14 spins with all-to-all anisotropic exchange: bounds from sums of squares

14 spins ½ in a fully symmetric state have antiferromagnetic couplings along x and ferromagnetic ones along y, in a field (0, 0, 80). On the 15 states of S = 7, with [S_x, S_y] = iS_z,
H = S_x² − 3 S_y² − 80 S_z.
Bound the lowest eigenvalue E.

Bounds are rounded outwards (lower ones down, upper ones up). Gaps and percentages come from the printed numbers, unless stated otherwise.

A coherent state along the unit vector n has ⟨S_x²⟩ = 45.5 n_x² + 3.5, so ⟨H⟩ = 45.5 n_x² − 136.5 n_y² − 560 n_z − 7. At n = (0, 0, 1), E ≤ −567.00. At the unrounded minimum the curvatures of ⟨H⟩/S are 41.00 and 93.00, so harmonic fluctuations would lower its −567.000 by (√93.00 − √41.00)²/4, to −569.625 (uncertified). With m the projection on the unrounded best n, the states m = 6 and 5 lie 67.0 and 136 above m = 7, and |⟨7|H|5⟩| ≈ 19.1. Mixing m ≥ 5 gives E ≤ −569.625, m ≥ 3 gives E ≤ −569.734 and m ≥ −1 gives E ≤ −569.736.

Berezin–Lieb. H is an integral over coherent-state projectors, which resolve the identity, of a function found by S_x → 8 n_x and S_x² → 8·8.5 n_x² − 4. So E is at least that function's minimum on the sphere. The function is 68 n_x² − 204 n_y² − 640 n_z + 8. Adding 319.6 (n² − 1) and completing squares, E ≥ 8 − 319.6 − 320²/319.6 ≥ −632.01.

Real squares. Adding 5.3 times the Casimir S_x² + S_y² + S_z² = 56 gives H + 296.8 = 6.3 S_x² + 2.3 S_y² + 5.3 S_z² − 80 S_z. Completing each square, E ≥ −296.8 − 40²/5.3 ≥ −598.69. Equality would need the sharp values S_x = 0, S_y = 0 and S_z ≈ 7.55, against ΔS_x ΔS_y ≥ |⟨S_z⟩|/2 ≈ 3.775.

Complex squares are positive too, and bring in the commutators:
A = 6.473 S_x + 4 iS_y, A†A = 41.899729 S_x² + 16 S_y² − 25.892 S_z,
B = 5.473 S_z − 38, B†B = 29.953729 S_z² − 415.948 S_z + 1444.
With 5.473 times the Casimir,
H + 306.488 = 6.473 S_x² + 2.473 S_y² + 5.473 S_z² − 80 S_z = A†A/6.473 + B†B/5.473 + r S_y² − 38²/5.473,
where r = 2.473 − 4²/6.473 ≈ 0.0012 > 0. So E ≥ −306.488 − 38²/5.473 ≥ −570.33.

Diagonalization gives E ≤ −569.73670, which is about 2.74 below the best coherent state's −567.000. Gaps are shares of that 2.74. The ground state's unrounded moments give ⟨A†A/6.473⟩ ≈ 0.12, ⟨B†B/5.473⟩ ≈ 0.47 and ⟨r S_y²⟩ ≈ 0.0061. The harmonic estimate is too high by 4.1%. The best sums of squares of polynomials of degree d in the spin give these bounds, beside the (uncertified) moments of their dual solutions. Each row has its own certificate, which isn't printed, so d = 1 can beat the rounded squares above.
d | operators | E ≥ | gap | ⟨S_x²⟩ | ⟨S_y²⟩ | ⟨S_z²⟩ | ⟨S_z⟩ | time
1 | 4 | −570.32195 | 21% | 2.15 | 5.62 | 48.23 | 6.95 | 20 ms
2 | 9 | −569.73671 | 0.00036% | 2.35 | 5.15 | 48.50 | 6.96 | 60 ms
exact | – | −569.73671 | – | 2.35 | 5.15 | 48.50 | 6.96 | –

For other spins, with the linear terms multiplied by S/7, the energy, that scale and each method's gap are below. The row S = 7 uses the figures above, and the others unrounded ones.
S | E ≤ | scale | Berezin–Lieb | real squares | d = 1 | d = 2
7/2 | −144.70 | 1.21 | 2551% | 1163% | 46% | ≤0.01%
7 | −569.73 | 2.74 | 2273% | 1057% | 21% | 0.00036%
14 | −2259.83 | 5.84 | 2145% | 1008% | 10% | ≤0.01%
28 | −9000.05 | 12.1 | 2082% | 983% | 5.1% | ≤0.01%